Density-matrix bounds for MgNC as the Mg–N bond stretches, (7e, 7o)

The model geometry is linear, with these bond lengths in Å: Mg–N 1.95; C–N 1.18. From there Mg–N is set to r = 1.7, 1.95, 2.3, 2.8, 3.3, 3.9 and 4.9 Å, the pieces moving rigidly. At each point H is the Coulomb Hamiltonian of 7 electrons in the 7 natural orbitals of a ²A₁ CASSCF/cc-pVDZ solution, with 9 inner orbitals (7 a₁, 1 b₁, 1 b₂) kept full. This finite model is defined by its integrals in double precision, and its lower bounds say nothing about the continuum.

Orbitals at 1.95 Å (C2v labels; main atomic weights):
1 (a₁): σ(C–N); N 2p 45%, C 2p 39%
2 (b₁), 3 (b₂): π(C–N); N 2p 66%, C 2p 33%
4 (a₁): σ on Mg; Mg 3s 77%, Mg 3p 18%
5 (b₁), 6 (b₂): π*(C–N); C 2p 62%, N 2p 34%
7 (a₁): σ*(C–N); C 2p 35%, N 2p 22%, C 2s 21%

E(r) is H's lowest doublet eigenvalue, in millihartree (mEh) from −291.938 hartree. The correlation energy will mean its depth below Φ, the high-spin determinant of these orbitals with most weight in that state. How do the lower bounds hold up along this path, and what do they prove about its shape?

Energy bounds are rounded outwards (lower ones down, upper ones up). The gaps and percentages that follow come from the printed numbers.

⟨H⟩ is linear in the one- and two-electron density matrices (the moments), so its minimum under conditions that every state obeys is a lower bound, here certified in interval arithmetic. The minimizing moments are called the optimum. With annihilators a, occupations n = a†a and their total N, ⟨B†B⟩ ≥ 0 for any linear combination B of monomials aa (D), a†a† (Q) or a†a (G). For aaa (T1) or a†aa (T2), the three-electron terms cancel in ⟨B†B + BB†⟩ ≥ 0. With S_z = S = 1/2, the sum rules are ⟨X(N↑ − 4)⟩ = ⟨X(N↓ − 3)⟩ = ⟨XS₊⟩ = 0 for X = 1 or a†a.

Full CI gives the trial state Ψ (²A₁), which is numerically exact, so the gaps below are the lower bounds' own slack.
r | natural occupations | weight of Φ | correlation energy | E ≤
1.7 Å | 1.98 1.96 1.96 1.00 0.04 0.04 0.02 | 0.95 | 103 | −80.860
1.95 Å | 1.98 1.96 1.96 1.00 0.04 0.04 0.02 | 0.95 | 104 | −104.614
2.3 Å | 1.98 1.95 1.95 1.00 0.05 0.05 0.02 | 0.95 | 106 | −85.974
2.8 Å | 1.98 1.95 1.95 1.00 0.05 0.05 0.02 | 0.94 | 108 | −40.676
3.3 Å | 1.98 1.95 1.95 1.00 0.05 0.05 0.02 | 0.94 | 110 | −2.970
3.9 Å | 1.98 1.95 1.95 1.00 0.05 0.05 0.02 | 0.94 | 110 | 29.100
4.9 Å | 1.98 1.95 1.95 1.00 0.05 0.05 0.02 | 0.94 | 111 | 62.008

Lower bounds, with each gap as a share of the correlation energy:
r | DQ | DQG | DQG+T1 | DQG+T1+T2
1.7 Å | −568 (473%) | −83.88 (2.9%) | −83.10 (2.2%) | −81.311 (0.44%)
1.95 Å | −595 (472%) | −107.80 (3.1%) | −106.95 (2.2%) | −105.094 (0.46%)
2.3 Å | −582 (468%) | −89.33 (3.2%) | −88.44 (2.3%) | −86.489 (0.49%)
2.8 Å | −546 (468%) | −44.20 (3.3%) | −43.27 (2.4%) | −41.223 (0.51%)
3.3 Å | −517 (467%) | −6.66 (3.4%) | −5.67 (2.5%) | −3.534 (0.51%)
3.9 Å | −494 (476%) | 25.10 (3.6%) | 26.28 (2.6%) | 28.524 (0.52%)
4.9 Å | −470 (479%) | 57.29 (4.3%) | 58.99 (2.7%) | 61.421 (0.53%)
mean seconds | 0.08 | 0.2 | 0.4 | 2.5

Next is the DQG optimum, uncertified. An eigenvalue is the least value of a condition's mean square over B with coefficients of norm 1 (– if above −10⁻⁵).
r | DQG gap | largest difference from Ψ's occupations | T1 eigenvalue | T2 eigenvalue | gap closed by T1
1.7 Å | 3.02 | 0.0041 | −0.0011 | −0.0016 | 26%
1.95 Å | 3.186 | 0.0044 | −0.0011 | −0.0017 | 27%
2.3 Å | 3.356 | 0.0047 | −0.0011 | −0.0019 | 27%
2.8 Å | 3.524 | 0.0053 | −0.0015 | −0.0026 | 26%
3.3 Å | 3.69 | 0.0066 | −0.0040 | −0.0056 | 27%
3.9 Å | 4.00 | 0.0096 | −0.0091 | −0.011 | 30%
4.9 Å | 4.718 | 0.021 | −0.0078 | −0.010 | 36%

At 1.95 Å, Ψ has the leading weights |2221000⟩ 0.948, |2111110⟩ 0.015, |2021200⟩ 0.011 (digits are occupations of that point's natural orbitals, in order). The DQG optimum violates T2, for example on orbitals 4 [σ on Mg] and 7 [σ*(C–N)]. For B = a†₇↓a₄↓a₄↑ (braces are anticommutators), {B†, B} = n₄↑n₄↓(1−n₇↓) + (1−n₄↑)(1−n₄↓)n₇↓ = n₇↓ + n₄↑n₄↓ − n₄↑n₇↓ − n₄↓n₇↓ has the rounded mean 0.0000 in Ψ, but −0.0006 in that optimum. Alone, this inequality gives E ≥ −107.78, closing 0.6% of the gap.

That optimum also violates T1, for example on orbitals 1 [σ(C–N)] and 4 [σ on Mg]. For B = a₄↓a₄↑a₁↓, {B†, B} = n₁↓n₄↑n₄↓ + (1−n₁↓)(1−n₄↑)(1−n₄↓) = 1 − n₁↓ − n₄↑ − n₄↓ + n₁↓n₄↑ + n₁↓n₄↓ + n₄↑n₄↓ has the rounded mean 0.0000 in Ψ, but −0.0005 in that optimum. Alone, this inequality gains next to nothing.

At 4.9 Å, where the DQG gap is largest in mEh, Ψ has the leading weights |2221000⟩ 0.942, |2111110⟩ 0.017, |2021200⟩ 0.013. The DQG optimum violates T2, for example on orbitals 2, 3 [π(C–N)] and 5, 6 [π*(C–N)]. Take B₁ = a†₅↓a₆↓a₆↑ and B₂ = a†₂↓a₆↓a₃↑.
rounded mean of | Ψ | DQG
{B₁†, B₁} = (1−n₅↓)n₆↑n₆↓ + n₅↓(1−n₆↑)(1−n₆↓) = n₅↓ − n₅↓n₆↑ − n₅↓n₆↓ + n₆↑n₆↓ | 0.029 | 0.034
{B₂†, B₂} = (1−n₂↓)n₃↑n₆↓ + n₂↓(1−n₃↑)(1−n₆↓) | 0.008 | 0.001
{B₁†, B₂} = [n₆↓ + (1−n₆↓)]a†₂↓a†₆↑a₅↓a₃↑ = a†₂↓a†₆↑a₅↓a₃↑ | −0.013 | −0.015
In the last column the cross term's size exceeds the Cauchy–Schwarz limit √(0.034×0.001) = 0.006. For B = B₁ + 2B₂, ⟨B†B + BB†⟩ = 0.034 + 4×0.001 − 4×0.015 = −0.022, against 0.009 in Ψ. Alone, this 2×2 block gives E ≥ 57.33, closing 0.8% of the gap.

That optimum also violates T1, for example on orbitals 2 [π(C–N)], 4 [Mg 3sσ] and 5 [π*(C–N)]. Take B₁ = a₅↓a₅↑a₄↓ and B₂ = a₄↓a₂↓a₂↑.
rounded mean of | Ψ | DQG
{B₁†, B₁} = n₄↓n₅↑n₅↓ + (1−n₄↓)(1−n₅↑)(1−n₅↓) = 1 − n₄↓ − n₅↑ − n₅↓ + n₄↓n₅↑ + n₄↓n₅↓ + n₅↑n₅↓ | 0.963 | 0.955
{B₂†, B₂} = n₂↑n₂↓n₄↓ + (1−n₂↑)(1−n₂↓)(1−n₄↓) | 0.014 | 0.012
{B₁†, B₂} = [n₄↓ + (1−n₄↓)]a†₅↑a†₅↓a₂↓a₂↑ = a†₅↑a†₅↓a₂↓a₂↑ | −0.114 | −0.124
In the last column the cross term's size exceeds the Cauchy–Schwarz limit √(0.955×0.012) = 0.107. For B = B₁ + 6B₂, ⟨B†B + BB†⟩ = 0.955 + 36×0.012 − 12×0.124 = −0.101, against 0.099 in Ψ. Alone, this 2×2 block gives E ≥ 57.31, closing 0.4% of the gap.

One point's lower bound and another's upper bound enclose E(4.9 Å) − E(1.95 Å), which the trial energies put at 166.622.
conditions | at least | at most | width over that
DQG | 57.29 − (−104.614) = 161.904 | 62.008 − (−107.80) = 169.808 | 4.7%
DQG+T1 | 58.99 − (−104.614) = 163.604 | 62.008 − (−106.95) = 168.958 | 3.2%
DQG+T1+T2 | 61.421 − (−104.614) = 166.035 | 62.008 − (−105.094) = 167.102 | 0.64%
DQG proves that 1.95 Å is the lowest of these points in this orbital space, whereas DQ cannot rule out 1.7 Å, 2.3 Å, 2.8 Å, 3.3 Å, 3.9 Å or 4.9 Å.